The Neumann gap of a polyomino of 26 squares

· · · · · · A · ·
· · · · B C D · ·
· · · · · E · · ·
· · · · F G H · ·
· · · · · I · · ·
· · · · J K L · ·
· · M N O P Q R S
T U V · W · X Y ·
· · · · · · Z · ·

With ∂ψ/∂n = 0 on the boundary of these 26 unit squares, the continuum −∇² has λ₁ = 0. Bound λ₂. How good are the upper bounds from its area and moments?

Bounds are rounded outwards (lower ones down, upper ones up). Widths and ratios come from the printed bounds.

Let m be the mean of ψ on a square. Over adjacent pairs, Σ(m − m′)² ≤ ∫|∇ψ|², and the variance within the squares is at most ∫|∇ψ|²/π². Adding the variances between and within them gives 1/λ₂ ≤ 1/a + 1/π², where a is the gap of the squares' graph Laplacian.

Dropping OP, PQ and XY leaves a tree. Join every pair of squares by its path. By Cauchy–Schwarz, 26/a is at most the largest total length of the paths through one link.

link | smaller side | sizes | each side's summed distances to it | total length
IK | ABCDEFGHI | 9, 17 | 23, 53 | 9×17 + 17×23 + 9×53 = 1021
JK | JMNOTUVW | 8, 18 | 23, 54 | 8×18 + 18×23 + 8×54 = 990
GI | ABCDEFGH | 8, 18 | 15, 70 | 8×18 + 18×15 + 8×70 = 974
JO | MNOTUVW | 7, 19 | 16, 72 | 7×19 + 19×16 + 7×72 = 941
KL | LQRSXYZ | 7, 19 | 14, 64 | 7×19 + 19×14 + 7×64 = 847
LQ | QRSXYZ | 6, 20 | 8, 83 | 6×20 + 20×8 + 6×83 = 778
NO | MNTUV | 5, 21 | 10, 92 | 5×21 + 21×10 + 5×92 = 775
EG | ABCDE | 5, 21 | 8, 90 | 5×21 + 21×8 + 5×90 = 723
MN | MTUV | 4, 22 | 6, 113 | 4×22 + 22×6 + 4×113 = 672
CE | ABCD | 4, 22 | 4, 111 | 4×22 + 22×4 + 4×111 = 620
MV | TUV | 3, 23 | 3, 135 | 3×23 + 23×3 + 3×135 = 543
QR | RSY | 3, 23 | 2, 106 | 3×23 + 23×2 + 3×106 = 433
UV | TU | 2, 24 | 1, 158 | 2×24 + 24×1 + 2×158 = 388
CD | AD | 2, 24 | 1, 134 | 2×24 + 24×1 + 2×134 = 340
QX | XZ | 2, 24 | 1, 108 | 2×24 + 24×1 + 2×108 = 288
TU | T | 1, 25 | 0, 182 | 25 + 182 = 207
AD | A | 1, 25 | 0, 158 | 25 + 158 = 183
BC | B | 1, 25 | 0, 136 | 25 + 136 = 161
XZ | Z | 1, 25 | 0, 132 | 25 + 132 = 157
RS | S | 1, 25 | 0, 130 | 25 + 130 = 155
RY | Y | 1, 25 | 0, 130 | 25 + 130 = 155
OW | W | 1, 25 | 0, 106 | 25 + 106 = 131
FG | F | 1, 25 | 0, 102 | 25 + 102 = 127
GH | H | 1, 25 | 0, 102 | 25 + 102 = 127
KP | P | 1, 25 | 0, 84 | 25 + 84 = 109

So a ≥ 26/1021 and λ₂ ≥ 0.0253. The full Laplacian has the diagonal (1, 1, 3, 2, 2, 1, 4, 1, 2, 2, 4, 2, 2, 2, 4, 3, 4, 3, 1, 1, 2, 2, 1, 3, 2, 1). With 0.0475 taken off it, the pivots are 0.953, 0.953, 1.90, 0.377, 0.694, 0.953, 1.46, 0.269, −0.472, 1.95, 5.56, 1.77, 1.95, 1.44, 2.69, 2.30, 2.84, 2.60, 0.568, 0.953, 0.903, 0.092, 0.191, 2.38, 0.560, 0.0012. Only I's is negative, so a > 0.0475 and λ₂ ≥ 0.0472. From above, try a bilinear ψ with these corner values:

  ·   ·   ·   ·   ·   ·  24  24   ·   ·
  ·   ·   ·   ·  22  22  23  23   ·   ·
  ·   ·   ·   ·  22  20  21  23   ·   ·
  ·   ·   ·   ·  11  14  14  11   ·   ·
  ·   ·   ·   ·  12   9   9  12   ·   ·
  ·   ·   ·   ·  −5  −1  −1  −4   ·   ·
  ·   · −14 −13  −8  −5  −4  −5  −6  −6
−19 −18 −16 −14  −9  −7  −6  −6  −6  −6
−19 −18 −17 −16  −8  −8  −6  −6  −6   ·
  ·   ·   ·   ·   ·   ·  −7  −7   ·   ·

Summed from A to Z, ∫|∇ψ|² = (6 + 16 + 30 + 16 + 256 + 60 + 150 + 60 + 600 + 148 + 76 + 52 + 28 + 156 + 52 + 30 + 16 + 4 + 0 + 6 + 16 + 28 + 10 + 0 + 0 + 6)/6 = 911/3, ∫ψ² = (19884 + 16648 + 16656 + 18232 + 10840 + 4782 + 4836 + 4782 + 876 + 886 + 310 + 466 + 7324 + 4434 + 1918 + 1104 + 1000 + 1192 + 1296 + 12324 + 10720 + 8944 + 2308 + 1296 + 1296 + 1524)/36 = 77939/18 and ∫ψ = 3/4. Without its mean, ψ gives λ₂ ≤ 0.0702. On triangles of diameter h, Crouzeix–Raviart elements with Liu's correction, and conforming linear ones, give these lower and upper bounds:

h | edges | lower | upper | width/upper | time
1 | 180 | 0.0519 | 0.0703 | 26% | 10 ms
1/2 | 672 | 0.0564 | 0.0639 | 12% | 20 ms
1/4 | 2592 | 0.0584 | 0.0615 | 5.0% | 50 ms
1/8 | 10176 | 0.0593 | 0.0606 | 2.1% | 0.5 s (also bounding λ₃ to λ₆)

From the picture's lower left corner, the centroid is (135/26, 48/13), the variances of x and y are 7153/2028 and 2656/507, and their covariance is 153/169. So x + 2y, less its mean, gives λ₂ ≤ 0.178, which is 2.9 times the table's 0.0606. The disc of equal area (Szegő–Weinberger) gives 1.8412²π/26 ≤ 0.410, or 6.8 times.